Can H₆⁵⁺ as a crossed double fork hold together at any size?

Nucleus 1 (charge 1) is at (0,0,0.4a); nucleus 2 (charge 1) is at (0,0,−0.4a); nuclei 3,4 (charge 1) are at height z = 1.2a, 0.5a from the z axis, at azimuths 0° and 180°; nuclei 5,6 (charge 1) are at height z = −1.2a, 0.5a from the z axis, at azimuths 90° and 270°. They are held fixed. An electron in ℝ³, at distances r₁, …, r₆ from them, has H = −½Δ − 1/r₁ − … − 1/r₆ in atomic units. Does its ground energy E(a), plus the nuclear repulsion, ever fall below hydrogen's −0.5? If the charges are multiplied by t, below which t* does some size fall under the scaled atom's −0.5t²?

Bounds are rounded outwards (lower ones down, upper ones up), with coefficients of −1/a² rounded up and sizes after "up to" rounded down. The gap comes from the printed bounds.

The point group D₂d makes the sites within {1,2} and {3–6} equivalent. The repulsion is u/a with u = 1/0.8 + 4/0.943 + 2/1 + 4/1.68 + 4/2.50, which with exact distances is between 11.4 and 11.5. So H₆⁵⁺ can be bound only where B = a(−0.5 − E) exceeds u.

Large a. For any vector field F, ‖∇ψ + Fψ‖² ≥ 0 shows that E is above the least value of W = potential + ½div F − ½F². Take F radial, of size Z(1 − r²/(0.4a)²), within 0.4a of each nucleus Z, and zero elsewhere. There the other charges Z′, at distances xa, attract by at most Φ/a + Gr/a², with Φ = Σ Z′/x and G = Σ Z′/(x(x − 0.4)). So W ≥ −Z²/2 − Φ/a − Gr/a² + (Z²r²/2 − 2Zr)/(0.4a)². Minimizing over r leaves −Z²/2 − Φ/a − (2 + 0.16G/Z)²/(0.32a²). Outside, W is harmonic, and it jumps up on leaving a sphere, so it is no lower. With exact distances and Φ and G rounded up, E is above the least of these:
site 1: Φ = 1/0.8 + 2/0.943 + 2/1.68 ≈ 4.57 and G = 1/(0.8×0.4) + 2/(0.943×0.543) + 2/(1.68×1.28) ≈ 7.97, giving −0.5 − 4.57/a − 33.6/a²;
site 3: Φ = 1/0.943 + 1/1 + 1/1.68 + 2/2.50 ≈ 3.46 and G = 1/(0.943×0.543) + 1/(1×0.6) + 1/(1.68×1.28) + 2/(2.50×2.10) ≈ 4.47, giving −0.5 − 3.46/a − 23.1/a².

Small a. E rises with a (Lieb–Simon) from the united atom's −18, so B ≤ u up to a = 11.4/17.5 ≥ 0.65. Birman–Schwinger floors carry that on. They keep 3 shells of Sturmians a site, and overstate the attraction by giving all later shells the next one's strength, 1/4:
E(0.65) ≥ −6.35 covers a ≤ 11.4/5.85, so up to 1.9.
E(1.9) ≥ −3.25 covers a ≤ 11.4/2.75, so up to 4.1.
E(4.1) ≥ −2.55 covers a ≤ 11.4/2.05, so up to 5.5.
From 5.5 on, the large-a formula gives B ≤ 10.7 ≤ 11.4. So no size of this H₆⁵⁺ is bound. With 1 and 2 shells the steps only get to 2 and 3.7. It takes 3 steps with 3 shells (30 ms) and 3 steps with 4 shells (40 ms).

Charges times t, at size a/t, have t² times the energy and t³ times the repulsion, so t* = sup B/u. (Below it the cluster beats one atom and bare nuclei, though it may still break up in other ways.) The floors below use 15 shells, or where starred Neumann bracketing with a sphere around each nucleus. Between rows E rises, and a²E lies above its chord, being a minimum of functions linear in a. That gives a ceiling on B throughout the stretch from the row before. The last column, from Gaussians, is uncertified.
a | E ≥ | B ≤ | B ≤, throughout | B ≈
0.6 | −6.609 | 3.67 | 3.97 | 3.66
1.2 | −4.145 | 4.38 | 4.38 | 4.37
1.8 | −3.084 | 4.66 | 4.66 | 4.65
2.4 | −2.487 | 4.77 | 4.77 | 4.76
3 | −2.105 | 4.82 | 4.82 | 4.80
3.6 | −1.839 | 4.83 | 4.84 | 4.81
4.8 | −1.498 | 4.80 | 4.85 | 4.76
6 | −1.295 | 4.77 | 4.82 | 4.69
7.2 | −1.164 | 4.79 | 4.81 | 4.64
9.6 | −1.018 | 4.98 | 5.00 | 4.58
12 | −0.9453 | 5.35 | 5.35 | 4.57
14.4 | −0.9074 | 5.87 | 5.87 | 4.56
18 | −0.8567* | 6.43 | 6.43 | 4.56
24 | −0.7476* | 5.95 | 6.44 (large-a formula at 18) | 4.56
Beyond 24, the large-a formula gives B ≤ 5.97. At a = 3 a Sturmian trial function has E ≤ −2.096, so B reaches 4.78. The ceiling 6.44 comes from 18 ≤ a ≤ 24, where B is really about 4.56. So 4.78/11.5 ≤ t* ≤ 6.44/11.4, or t* is in [0.415, 0.565], a gap of 36% of the lower end.